The ground-state spin of Fe₆ as a sawtooth ring of 3 triangles

Sites 1, 4, 5, 6 are Fe²⁺ (s = 2); sites 2, 3 are Fe³⁺ (s = 5/2). H = Σ J Sᵢ·Sⱼ over 9 bonds (model values, cm⁻¹):
J = 40 on 2–3
J = 20 on 1–2, 1–3, 3–4, 3–5
J = 4 on 1–5, 1–6, 4–5, 5–6
Without diagonalizing, which total spin from 0 to 13 has the least energy E(S)? M is the total Sᶻ.

Bounds, including those in the coupled state's steps, are rounded outwards (lower ones down, upper ones up). Differences and the percentage come from the printed bounds.

Lieb–Mattis fails on the loop 1–2–3–1, with its 3 antiferromagnetic bonds. A best collinear state turns 2, 4, 5 down and frustrates 1–3, 1–6, 4–5, for an energy −714 + 2×132 = −450 and |M| = 0. Others tie with it at |M| = 4.

S(A) sums the spins on the sites A, and a ⊗ b → c gives the sizes of two spins and of their sum. In a coupled state Sᵢ acts as gᵢS(A) (projection theorem), with g = 1 at first. Joining A to B adds the energy K times the product S(A)·S(B), where K = Σ J gᵢgⱼ over the bonds between them:
  Align S(2,5) to 9/2: g = 4/9 for s = 2 and 5/9 for s = 5/2.
  Align S(3,6) to 9/2: g = 4/9 for s = 2 and 5/9 for s = 5/2.
  S₁ with S(2,5), 2 ⊗ 9/2 → 9/2: product (24.75 − 6 − 24.75)/2 = −3, K = 20×(5/9) + 4×(4/9) = 116/9, energy −116/3; g scales by (6 − 3)/24.75 = 4/33 and 29/33.
  S(1,2,5) with S₄, 9/2 ⊗ 2 → 13/2: product (48.75 − 24.75 − 6)/2 = 9, K = 4×(116/297) = 464/297, energy 464/33; g scales by (24.75 + 9)/48.75 = 9/13 and 4/13.
  S(1,2,4,5) with S(3,6), 13/2 ⊗ 9/2 → 2: product (6 − 48.75 − 24.75)/2 = −33.75, K = 20×(12/143)×(5/9) + 4×(12/143)×(4/9) + 40×(145/429)×(5/9) + 20×(4/13)×(5/9) + 20×(116/429)×(5/9) + 4×(116/429)×(4/9) = 2216/143, energy < −523.006.
So min E ≤ −116/3 + 464/33 − 523.006 < −547.61, with S = 2. A matrix-product state certifies E(2) ≤ −567.63. Any sector with a lower bound above that is out.

Split H − 60M into solvable pieces, whose minima add up to a lower bound. M′ is a piece's own M:
  2 S₄·S₅ − 8M′ is least at 2 ⊗ 2 → 3: 2×0 − 8×3 = −24
  2 S₁·S(5,6) − 10M′ is least at 2 ⊗ 4 → 4: 2×(−3) − 10×4 = −46
  20 S₃·S(2,4,5) − 20M′ is least at 5/2 ⊗ 13/2 → 4: 20×(−18.75) − 20×4 = −455
  2 S₅·S(4,6) − 12M′ is least at 2 ⊗ 4 → 5: 2×2 − 12×5 = −56
  10 S(1,2,3)² − 40M′ is least at spin 1: 10×2 − 40×1 = −20
  S(1,5,6)² − 10M′ is least at spin 4: 20 − 10×4 = −20
Bonds in several pieces get their full J: 2×2 = 4 on 1–5, 1–6, 4–5, 5–6; 2×20 = 40 on 2–3. The pieces' fields total 40 + 2×10 = 60 on 1; 40 + 20 = 60 on 2, 3; 20 + 12 + 8 = 40 on 4; 20 + 12 + 2×10 + 8 = 60 on 5; 12 + 2×10 = 32 on 6. The field missing on single spins costs at most 20×2 + 28×2 = 96. Subtract the squares' s(s+1) terms, 253. The sum is −24 − 46 − 455 − 56 − 20 − 20 − 96 − 253 = −970, so at M = S, E(S) ≥ −970 + 60S. That reaches −567.63 at S ≈ 6.71, and excludes S ≥ 7.

A moment bound minimizes ⟨H⟩ requiring only ⟨O†O⟩ ≥ 0 for spin polynomials O of a given degree (at degree 3, scalars and vectors on connected sites), and that S² acts as S(S+1) in the moments used. Optimality adds two facts about a sector's lowest state: ⟨[H, Sᵢ·Sⱼ×Sₖ]⟩ = 0, and ⟨[O, [H, O]]⟩ ≥ 0 for O = Σ c Sᵢ·Sⱼ. Certified bounds on E(S) (costs are for S = 2), with a dash where one wasn't run:
S | multiplets | degree 1 (15 moments, <0.1 s) ≥ | degree 2 (135, <0.1 s) ≥ | + optimality (135, 0.2 s) ≥ | + degree 3 (604, 0.6 s) ≥ | trial ≤
0 | 75 | −639.83 | −548.82 | – | – | –
1 | 211 | −667.80 | −564.25 | −563.69 | −562.68 | −562.66
2 | 311 | −677.63 | −570.37 | −569.66 | −567.70 | −567.63
3 | 363 | −678.35 | −569.05 | −568.14 | −564.81 | −564.64
4 | 365 | −672.91 | −562.42 | – | – | –
5 | 325 | −662.53 | −548.81 | – | – | –
6 | 260 | −646.96 | −528.81 | – | – | –
The spins not listed are already excluded.

Degree 1 removes none; degree 2 removes S = 0, 1, 4, 5 and 6; optimality removes none; degree 3 removes S = 3. E(2) is enclosed to 0.07 cm⁻¹ (0.012% of 567.63). So the ground state has S = 2, and not the collinear 0 or 4. The lowest level of another spin lies between −564.81 + 567.63 = 2.82 and −564.64 + 567.7 = 3.06 cm⁻¹ higher.

Uncertified mean ⟨Sᶻᵢ⟩ at M = S = 2 in the last relaxation (trial state in brackets): −0.24 (−0.24) on {1}, 1.64 (1.64) on {2}, −1.62 (−1.62) on {3}, 1.65 (1.65) on {4}, 1.53 (1.53) on {5}, −0.95 (−0.96) on {6}. Over all sites they add up to M, apart from rounding.